N-representability conditions along a potential curve: starting from one C–C σ bond and one C–N π bond of the molecule C=CC=NO with its C2–C3 bond stretched to 1.60 Å

We compare three geometries.
A. The molecule C₃H₅NO (SMILES C=CC=NO, with its heavy atoms numbered from the left), with its C2–C3 bond stretched from 1.44 to 1.60 Å. Bond lengths in Å: C3–N 1.27.
B. The molecule C₃H₅NO, with its C2–C3 bond stretched from 1.44 to 1.85 Å. Bond lengths in Å: C3–N 1.27.
C. The molecule C₃H₅NO, with its C2–C3 bond stretched from 1.44 to 2.50 Å. Bond lengths in Å: C3–N 1.27.

We keep 4 electrons in 4 atom-centred combinations of RHF/6-31G orbitals, and freeze the other 34. They are 1 = p(C3), 2 = p(N), 3 = sp(C2→C3), 4 = sp(C3→C2).

H = Σ h_pq E_pq + ½ Σ (pq|rs)(E_pq E_rs − δ_qr E_ps), where E_pq = a_p†a_q + b_p†b_q, and a and b annihilate up and down electrons. Our bounds are for this finite model, defined by these rounded integrals, with h_pq = h_qp, (pq|rs) = (qp|rs) = (rs|pq) and all others zero. All energies are in millihartree. H leaves out the nuclear repulsion and the frozen electrons' energy, which change with the geometry, so only the gaps can be compared between geometries. Each integral is given at A/B/C.
h11 = −1638/−1589/−1494, h22 = −1427/−1410/−1376, h33 = −1506/−1381/−1116, h44 = −1836/−1758/−1585, h12 = −158/−156/−156, h34 = −417/−278/−121
(11|11) = 601/603/605, (11|22) = 348/349/349, (11|33) = 354/316/242, (11|44) = 597/576/535, (22|22) = 726/735/741, (22|33) = 240/220/186, (22|44) = 333/329/318, (33|33) = 787/729/625, (33|44) = 476/416/307, (44|44) = 794/738/637
(12|12) = 5/5/5, (13|13) = 2/2/1, (14|14) = 65/60/51, (23|23) = 1/1/1, (24|24) = 1/2/3, (34|34) = 12/10/8
(11|12) = −7/−6/−6, (11|34) = −4/−7/−11, (22|12) = −13/−14/−14, (22|34) = −3/−4/−6, (33|12) = −5/−3/−1, (33|34) = 7/−2/−11, (44|12) = −11/−10/−8, (44|34) = 9/1/−6
(12|34) = 1/1/1, (13|14) = 2/2/0, (14|23) = 2/2/1, (14|24) = −4/−4/−3

We want one set of conditions that bounds the energy E of the lowest singlet well at all three geometries. Which are needed where? The variational 2-RDM (two-electron reduced density matrix) lower bound, or bootstrap, is a semidefinite program. Its unknowns are the one- and two-body moments (expectation values), and it minimizes ⟨H⟩ under conditions that the true state meets. The moments that it finds, the minimizer, need not be those of any state. They can be taken real, and averaged over spin rotations and the changes of orbitals' signs that leave H unchanged. We start with the sum rules ⟨N⟩ = 4, ⟨E_pq N⟩ = 4⟨E_pq⟩ and ⟨S²⟩ = 0, and with ⟨O†O⟩ ≥ 0 for every O that removes two electrons (the P condition), adds two (Q) or moves one (G). At each step we try further conditions, going on to larger ones, up to a limit, if none gains much. We shortlist them by their results, and from that list keep the cheapest that lowers the largest gap at least nine tenths as much as the best.

For orbital 1, say, α1 = a1†a1, β1 = b1†b1, α1′ = 1 − α1, n1 = E11, q1 = n1 − 1, S1 is its spin, and s1 projects on single occupation. Numbers are computed in floating point unless they are called proved. Proved bounds are rounded outwards. Unproved energies and gains can be off by 1 in their last digit, as we round them so that they add up. Working uses the printed numbers, an expectation value given without working uses the unrounded moments, and a 0 may be a small number rounded.

The upper bounds come from trial states. Their main configurations are given as the number of electrons in each orbital, with their weights rounded down.
At A, the lowest singlet eigenvector is at −5011.536, with 1111 40.8%, 1102 14.8%, 1120 13.1%, 0211 11.7%, 2011 6.5%, 0202 5.0%.
At B, the lowest singlet eigenvector is at −4626.788, with 1111 43.9%, 1102 14.2%, 0211 12.0%, 1120 11.3%, 2011 6.8%, 0202 4.8%.
At C, the lowest singlet eigenvector is at −4049.534, with 1111 51.5%, 0211 13.4%, 1102 12.0%, 2011 7.8%, 1120 6.6%, 0202 4.3%.

Step 1. P, Q and G leave gaps of 1.725, 2.259 and 2.996.

We look at A. We show a few of the moments, rounded, in units of 10⁻⁴. We mostly pick ones that differ a lot from the trial state's, or that a test below depends on.
moment | meaning | trial state | minimizer
S1·S2 | spin correlation of p(C3) and p(N) | −5150 | −5181
S1·S3 | spin correlation of p(C3) and sp(C2→C3) | −194 | −264
S1·S4 | spin correlation of p(C3) and sp(C3→C2) | 183 | 264
S2·S3 | spin correlation of p(N) and sp(C2→C3) | 183 | 264
S2·S4 | spin correlation of p(N) and sp(C3→C2) | −194 | −264
E31E41 | electrons from p(C3) to sp(C2→C3) and from p(C3) to sp(C3→C2) | −39 | −229
E41E42 | electrons from p(C3) to sp(C3→C2) and from p(N) to sp(C3→C2) | 39 | 284
Against the trial state, the minimizer changes the terms of H that move no electrons by −3.66. Among the others, it saves most on moving two electrons from p(C3) and p(N) to sp(C3→C2) (−0.20), then two electrons from p(C3) to sp(C2→C3) and sp(C3→C2) (−0.08).

To find the numbered tests, we scan thousands of simple inequalities at the minimizer, and pick a few that it breaks, favouring short ones with a large estimated gain.

Erdahl's T1 condition is ⟨O†O + OO†⟩ ≥ 0 for any sum O of products of three annihilators. The three-body terms cancel.
(1) This tests the amplitude for moving two electrons from p(N) and sp(C2→C3) to p(C3) and sp(C3→C2) with the T1 operators u = a1a2b4, v = a1b2a4 and w = a2b2a3, writing (u,v) for ⟨u†v + vu†⟩.
(u,u) = ⟨α1α2β4 + α1′α2′β4′⟩ = ⟨1 − α1 − α2 − β4 + α1α2 + α1β4 + α2β4⟩ = 0
(v,v) = ⟨α1β2α4 + α1′β2′α4′⟩ = ⟨1 − α1 − β2 − α4 + α1β2 + α1α4 + β2α4⟩ = 3629
(w,w) = ⟨α2β2α3 + α2′β2′α3′⟩ = ⟨1 − α2 − β2 − α3 + α2β2 + α2α3 + β2α3⟩ = 1428
(u,v) = ⟨−a2†b4†b2a4⟩ = −176
(u,w) = ⟨a1†b4†b2a3⟩ = −94
(v,w) = ⟨a1†a4†a3a2⟩ = 2211
For O = 9u + v − w, (O,O) = 81(0) + 3629 + 1428 + 18(−176) − 18(−94) − 2(2211) = −841, which is impossible. The trial state gives 74.

We look at B.
moment | meaning | trial state | minimizer
S1·S4 | spin correlation of p(C3) and sp(C3→C2) | 239 | 355
S2·S3 | spin correlation of p(N) and sp(C2→C3) | 239 | 355
S3·S4 | spin correlation of sp(C2→C3) and sp(C3→C2) | −4700 | −4763
E31E41 | electrons from p(C3) to sp(C2→C3) and from p(C3) to sp(C3→C2) | −43 | −306
E41E42 | electrons from p(C3) to sp(C3→C2) and from p(N) to sp(C3→C2) | 44 | 357
Against the trial state, the minimizer changes the terms of H that move no electrons by −4.63. Among the others, it saves most on moving two electrons from p(C3) and p(N) to sp(C3→C2) (−0.25), then two electrons from p(C3) to sp(C2→C3) and sp(C3→C2) (−0.11).

(2) This tests the spins and occupations of p(N), sp(C2→C3) and sp(C3→C2) with the T1 operators u = b2a3a4 and v = a2a3b4.
(u,u) = ⟨β2α3α4 + β2′α3′α4′⟩ = ⟨1 − β2 − α3 − α4 + β2α3 + β2α4 + α3α4⟩ = 0
(v,v) = ⟨α2α3β4 + α2′α3′β4′⟩ = ⟨1 − α2 − α3 − β4 + α2α3 + α2β4 + α3β4⟩ = 3412
(u,v) = ⟨−a2†b4†b2a4⟩ = −236
For O = 16u + v, (O,O) = 256(0) + 3412 + 32(−236) = −4140, which is impossible. The trial state gives 1014. Mixing in 4140/5154 ≈ 80% of the trial state would repair it, so alone it can close at most that much of the gap.

We look at C.
moment | meaning | trial state | minimizer
S1·S4 | spin correlation of p(C3) and sp(C3→C2) | 393 | 538
S2·S3 | spin correlation of p(N) and sp(C2→C3) | 393 | 538
S3·S4 | spin correlation of sp(C2→C3) and sp(C3→C2) | −5422 | −5497
E41² | a pair from p(C3) to sp(C3→C2) | −58 | −86
E41E42 | electrons from p(C3) to sp(C3→C2) and from p(N) to sp(C3→C2) | 41 | 426
Against the trial state, the minimizer changes the terms of H that move no electrons by −5.33. Among the others, it saves most on moving two electrons from p(C3) and p(N) to sp(C3→C2) (−0.23), then a pair from p(C3) to sp(C3→C2) (−0.14).

(3) This tests the amplitude for moving two electrons from p(N) and sp(C2→C3) to p(C3) and sp(C3→C2) with the T1 operators u = b2a3a4, v = a1a4b4 and w = a2a3b4.
(u,u) = ⟨β2α3α4 + β2′α3′α4′⟩ = ⟨1 − β2 − α3 − α4 + β2α3 + β2α4 + α3α4⟩ = 0
(v,v) = ⟨α1α4β4 + α1′α4′β4′⟩ = ⟨1 − α1 − α4 − β4 + α1α4 + α1β4 + α4β4⟩ = 1160
(w,w) = ⟨α2α3β4 + α2′α3′β4′⟩ = ⟨1 − α2 − α3 − β4 + α2α3 + α2β4 + α3β4⟩ = 4023
(u,v) = ⟨a1†b4†b2a3⟩ = −132
(u,w) = ⟨−a2†b4†b2a4⟩ = −359
(v,w) = ⟨a1†a4†a3a2⟩ = 1904
For O = 6u − v + w, (O,O) = 36(0) + 1160 + 4023 − 12(−132) + 12(−359) − 2(1904) = −1349, which is impossible. The trial state gives 19.5.

T2 is like T1, but for products of a creator followed by two annihilators. Braces limit O to some orbitals. Three sets in braces give the orbitals for each of O's three factors.
A condition's cost is its number of Lagrange multipliers: one for an equation or inequality, and r(r + 1)/2 for each spin block with r rows, which makes 424 for P, Q and G. Its gain is the rise in the bound when we add it and solve again.
To search for good orbitals for a type of condition, we estimate the gains of many choices at one geometry, solve with up to three of the most promising, and list the best at that geometry. Other candidates may just take the orbitals of a numbered test. In all we solve with 12 conditions, and list 9.
condition | cost | gain at A | gain at B | gain at C | largest gap
(1) alone | 1 | 0.733 | 1.072 | 1.231 | 1.765
(2) alone | 1 | 0.373 | 0.674 | 0.721 | 2.275
(2) with any coefficients | 3 | 0.420 | 0.675 | 0.888 | 2.108
T1 on {1,2} | 3 | 0.000 | 0.000 | 0.000 | 2.996
T1 on {3,4} | 3 | 0.000 | 0.000 | 0.000 | 2.996
T2 on {4}†{1}{2} | 4 | 0.470 | 0.785 | 1.220 | 1.776
(1) with any coefficients | 6 | 0.749 | 1.088 | 1.538 | 1.458
(3) with any coefficients | 6 | 0.613 | 0.904 | 1.165 | 1.831
(3) for every choice of orbitals | 24 | 0.334 | 0.731 | 1.224 | 1.772
We keep (1) with any coefficients, and the gaps become 0.976, 1.171 and 1.458.

Step 2. The largest gap is at C.
moment | meaning | trial state | minimizer
s1 | p(C3) singly occupied | 7024 | 7040
s2 | p(N) singly occupied | 7024 | 7042
S1·S4 | spin correlation of p(C3) and sp(C3→C2) | 393 | 426
S2·S3 | spin correlation of p(N) and sp(C2→C3) | 393 | 424
E41² | a pair from p(C3) to sp(C3→C2) | −58 | −214

(4) This tests the amplitude for moving a pair from p(C3) to sp(C3→C2) with the T1 operators u = a1b1a2 and v = a2a4b4.
(u,u) = ⟨α1β1α2 + α1′β1′α2′⟩ = ⟨1 − α1 − β1 − α2 + α1β1 + α1α2 + β1α2⟩ = 10000 − 4581 − 4581 − 5428 + 1061 + 19 + 3511 = 1
(v,v) = ⟨α2α4β4 + α2′α4′β4′⟩ = ⟨1 − α2 − α4 − β4 + α2α4 + α2β4 + α4β4⟩ = 10000 − 5428 − 5428 − 5428 + 2861 + 3173 + 1786 = 1536
(u,v) = ⟨a4†b4†b1a1⟩ = −107
For O = 18u + v, (O,O) = 324(1) + 1536 + 36(−107) = −1992, which is impossible. The trial state gives 948. So alone it can close at most 1992/2940 ≈ 68% of the gap.

(5) X = q1 + q2, the electrons in p(C3) and p(N) less 2, takes integer values, so X² ≥ X.
⟨X⟩ = ⟨q1 + q2⟩ = −838 + 857 = 19
⟨X²⟩ = ⟨2 − s1 − s2 + 2 q1q2⟩ = 20000 − 7040 − 7042 + 2(−2959) = 0
⟨½X(X − 1)⟩ = ½(0) − ½(19) = −9.5, which is impossible. The trial state gives 1.9.

T2′ extends T2 by letting each of its two squares add its own single annihilators, on any of the same orbitals, to O. We can ask that a few orbitals have a positive reduced density matrix, with only the electron numbers and spins that the other orbitals can complete. Its higher moments are new unknowns, shared with any other condition on those orbitals.
We solve with 19 conditions, and list 10.
condition | cost | gain at A | gain at B | gain at C | largest gap
(4) alone | 1 | 0.012 | 0.070 | 0.208 | 1.250
T1 on {3,4} | 3 | 0.006 | 0.018 | 0.014 | 1.444
T2 on {3}†{1}{2} | 4 | 0.000 | 0.008 | 0.010 | 1.448
density matrix of {1,2} | 15 | 0.110 | 0.137 | 0.157 | 1.301
T2 on {3,4}†{1}{1,2} | 24 | 0.299 | 0.357 | 0.334 | 1.124
(4) for every choice of orbitals | 24 | 0.051 | 0.120 | 0.236 | 1.222
T1 on {1,2,3} | 37 | 0.249 | 0.310 | 0.372 | 1.086
T2 on {1,2}†{3,4}{3,4} | 39 | 0.541 | 0.690 | 0.832 | 0.626
T2′ on {3,4}†{4}{3,4} | 58 | 0.054 | 0.059 | 0.068 | 1.390
T1 on {3,4}{3,4}{1,2,4} | 58 | 0.680 | 0.764 | 0.840 | 0.618
We keep T2 on {1,2}†{3,4}{3,4}, and the gaps become 0.435, 0.481 and 0.626.

Step 3. The largest gap is at C.
moment | meaning | trial state | minimizer
q1q3 | excess electrons in p(C3) times excess electrons in sp(C2→C3) | 287 | 341
q2q4 | excess electrons in p(N) times excess electrons in sp(C3→C2) | 287 | 340
E41² | a pair from p(C3) to sp(C3→C2) | −58 | −154
E31E42 | electrons from p(C3) to sp(C2→C3) and from p(N) to sp(C3→C2) | 132 | 337
E41E32 | electrons from p(C3) to sp(C3→C2) and from p(N) to sp(C2→C3) | 95 | 253

(6) This tests the amplitude for moving two electrons from p(C3) and p(N) to sp(C2→C3) and sp(C3→C2) with the T1 operators u = a1a2b2, v = a1a4b4 and w = a2b3a4.
(u,u) = ⟨α1α2β2 + α1′α2′β2′⟩ = ⟨1 − α1 − α2 − β2 + α1α2 + α1β2 + α2β2⟩ = 0
(v,v) = ⟨α1α4β4 + α1′α4′β4′⟩ = ⟨1 − α1 − α4 − β4 + α1α4 + α1β4 + α4β4⟩ = 1191
(w,w) = ⟨α2β3α4 + α2′β3′α4′⟩ = ⟨1 − α2 − β3 − α4 + α2β3 + α2α4 + β3α4⟩ = 3349
(u,v) = ⟨a4†b4†b2a2⟩ = −48
(u,w) = ⟨a4†b3†b2a1⟩ = 140
(v,w) = ⟨−a1†b4†b3a2⟩ = −1742
For O = 17u − v − w, (O,O) = 289(0) + 1191 + 3349 − 34(−48) − 34(140) + 2(−1742) = −2072, which is impossible. The trial state gives 234.

We solve with 21 conditions, and list 11.
condition | cost | gain at A | gain at B | gain at C | largest gap
(6) with any coefficients | 6 | 0.099 | 0.085 | 0.112 | 0.514
T2 on {3,4}†{1}{2} | 13 | 0.000 | 0.000 | 0.002 | 0.624
T1 on {1,2,3} | 37 | 0.050 | 0.050 | 0.098 | 0.528
T1 on {1,3}{2,4}{2,4} | 39 | 0.141 | 0.107 | 0.123 | 0.503
T2 on {1,4}†{2}{1,4} | 46 | 0.012 | 0.004 | 0.024 | 0.602
T1 on {1,2}{1,2}{2,3,4} | 58 | 0.162 | 0.134 | 0.149 | 0.477
density matrix of {1,2,4} | 78 | 0.394 | 0.388 | 0.398 | 0.228
T2′ on {1,2} | 81 | 0.000 | 0.000 | 0.001 | 0.625
T2 on {1,2,3,4}†{1}{2,4} | 172 | 0.079 | 0.064 | 0.114 | 0.512
all of T1 | 220 | 0.392 | 0.392 | 0.394 | 0.232
T2 on {1,3,4}†{1,2,4}{1,2,4} | 423 | 0.264 | 0.241 | 0.219 | 0.407
We keep the density matrix of {1,2,4}, and the gaps become 0.041, 0.093 and 0.228.

The non-parallelity error, the largest gap less the smallest, has gone from 1.271 to 0.187. For comparison, P, Q and G would leave 0.043, 0.089 and 0.232 with all of T1 at a cost of 220, or 0.004, 0.015 and 0.061 with all of T2′ at a cost of 2928.

For the conditions that we kept, the Lagrange multipliers write H as a constant plus terms with nonnegative expectation values (a sum-of-squares certificate, too long to print). Rounding them and the trial states, checking in exact arithmetic and rounding the result outwards proves −5011.577 ≤ E(A) ≤ −5011.536, −4626.882 ≤ E(B) ≤ −4626.788 and −4049.762 ≤ E(C) ≤ −4049.534.
Evaluating the certificate in the trial state shows where the remaining gap at C is, rounded so as to add up: 0.061 in P, 0.013 in Q, 0.088 in G, 0.046 in T2 on {1,2}†{3,4}{3,4} and 0.020 in the density matrix of {1,2,4}. The other condition has under 0.001.